A moment hierarchy for spins 1/2 and 1 on a ring of 7 linked triangles

Sites 1, 3, 4, 6, 7, 9, 10, 12, 13, 15, 16, 18, 19, 21 have spin s = 1/2; sites 2, 5, 8, 11, 14, 17, 20 have spin s = 1. H = Σ J Sᵢ·Sⱼ over 28 bonds:
J = 3 on 1–2, 2–3, 4–5, 5–6, 7–8, 8–9, 10–11, 11–12, 13–14, 14–15, 16–17, 17–18, 19–20, 20–21
J = 1 on 1–3, 1–21, 3–4, 4–6, 6–7, 7–9, 9–10, 10–12, 12–13, 13–15, 15–16, 16–18, 18–19, 19–21
It has 3.6×10⁷ states and 14 site symmetries. Enclose its ground-state energy E₀.

Bounds are rounded outwards (lower ones down, upper ones up). Gaps and percentages come from the printed bounds.

Luttinger–Tisza. As a matrix, J + diag(μ) ⪰ 0 for μ = 4.86 on {1,3,4,6,7,9,10,12,13,15,16,18,19,21} and 3.66 on {2,5,8,11,14,17,20}. Then H + ½Σ μSᵢ² is a sum of squares, and E₀ ≥ −½Σ μ s(s+1) = −½(14×4.86×0.75 + 7×3.66×2) ≥ −51.135. With s² instead, unentangled states have ⟨H⟩ ≥ −21.315.

Or split H into solvable pieces and their symmetry images, and add up the minima. S(A) sums the spins on the sites A:
  0.5 S₁·S(2,21) ≥ −0.5×(1/2)×(3/2 + 1) = −0.625 [14 images]
  0.5 S(1,2,3)² ≥ 0 [7 images]
  1.5 S₂·S(1,3) ≥ −1.5×1×(1 + 1) = −3 [7 images]
Pairs in several pieces get their full J: 1.5 + 1 + 0.5 = 3 on 1–2; 2×0.5 = 1 on 1–21 (and pairs equivalent by symmetry). Subtract the squares' s(s+1) terms, 7×0.75 + 3.5×2 = 12.25. So E₀ ≥ −14×0.625 − 7×3 − 12.25 = −42. Luttinger–Tisza's optimum would make 1.5 S₂·S(1,3) ≈ −3.66, below its minimum.

Matrix-product states of spin 0 keeping 10 and 30 multiplets (0.5 s) certify E₀ ≤ −40.4476 and −40.4476. From below, minimize ⟨H⟩ over moments that obey ⟨O†O⟩ ≥ 0 for O in a growing span of operators, and two commutator conditions that any ground state meets. Quadratics are Sᵢ·Sⱼ, Sᵢ×Sⱼ and the symmetric traceless tensors SᵢᵃSⱼᵇ (also with i = j). Gaps are relative to the best trial energy, −40.4476:
  the identity and the 21 spins, which is Luttinger–Tisza with the best μ (20 moments, <0.1 s): E₀ ≥ −51.128, gap 26%
  + quadratics on the 28 bonds (127 moments, <0.1 s): E₀ ≥ −40.488, gap 0.10%
  + quadratics on 56 pairs within distance 2 (345 moments, 0.2 s): E₀ ≥ −40.464, gap 0.041%
  + quadratics on all 210 pairs (1473 moments, 6 s): E₀ ≥ −40.4536, gap 0.015%
  + ⟨[H, Sᵢ·Sⱼ×Sₖ]⟩ = 0 (1473 moments, 7 s): E₀ ≥ −40.4504, gap 0.0069%
  + ⟨[O†, [H, O]]⟩ ≥ 0 (1473 moments, 17 s): E₀ ≥ −40.4484, gap 0.0020%
  + Sᵢ(Sⱼ·Sₖ) and Sᵢ·Sⱼ×Sₖ on connected sites (2088 moments, 23 s): E₀ ≥ −40.4478, gap <0.001%
So −1.92609 ≤ E₀/21 ≤ −1.92607. Entanglement gains at least −21.315 + 40.4476 = 19.1326, and the enclosure's width, 0.0002, is 0.0010% of that.

The quadratics gain 10.6744 in reaching −40.4536. That bound falls to −40.467 (under 1% of the gain lost) without Sᵢ·Sⱼ, falls to −40.462 (under 1% of the gain lost) without Sᵢ×Sⱼ and barely changes without the tensors.

Uncertified mean ⟨Sᵢ·Sⱼ⟩ in the last relaxation (trial state in brackets), for 119 of the 210 pairs:
  distance 1: −0.995 (−0.995) on 14 pairs like 1–2, 0.248 (0.248) on 7 pairs like 1–3, −0.058 (−0.058) on 7 pairs like 1–21
  distance 2: −0.024 (−0.024) on 14 pairs like 1–4, 0.079 (0.079) on 14 pairs like 1–20
  distance 3: 0.037 (0.037) on 14 pairs like 1–5, −0.012 (−0.012) on 7 pairs like 1–6
  distance 4: 0.002 (0.002) on 14 pairs like 1–7
  distance 5: −0.002 (−0.002) on 14 pairs like 1–8
  distance 6: −0.0001 (−0.0001) on 14 pairs like 1–10
The pieces' gap of 3.8% arises as the trial state's unrounded correlations give 0.5 S₁·S(2,21) ≈ −0.53 against −0.625, 0.5 S(1,2,3)² ≈ 0.01 against 0 and 1.5 S₂·S(1,3) ≈ −2.98 against −3.

With ⟨H⟩ at most the trial energy, quadratics and commutators certify that in any ground state ⟨Sᵢ·Sⱼ⟩, averaged over the 7 pairs like 1–3, is in [0.247, 0.249], out of [−0.75, 0.25]. Likewise S(S+1) ≤ 0.1, so the total spin is 0.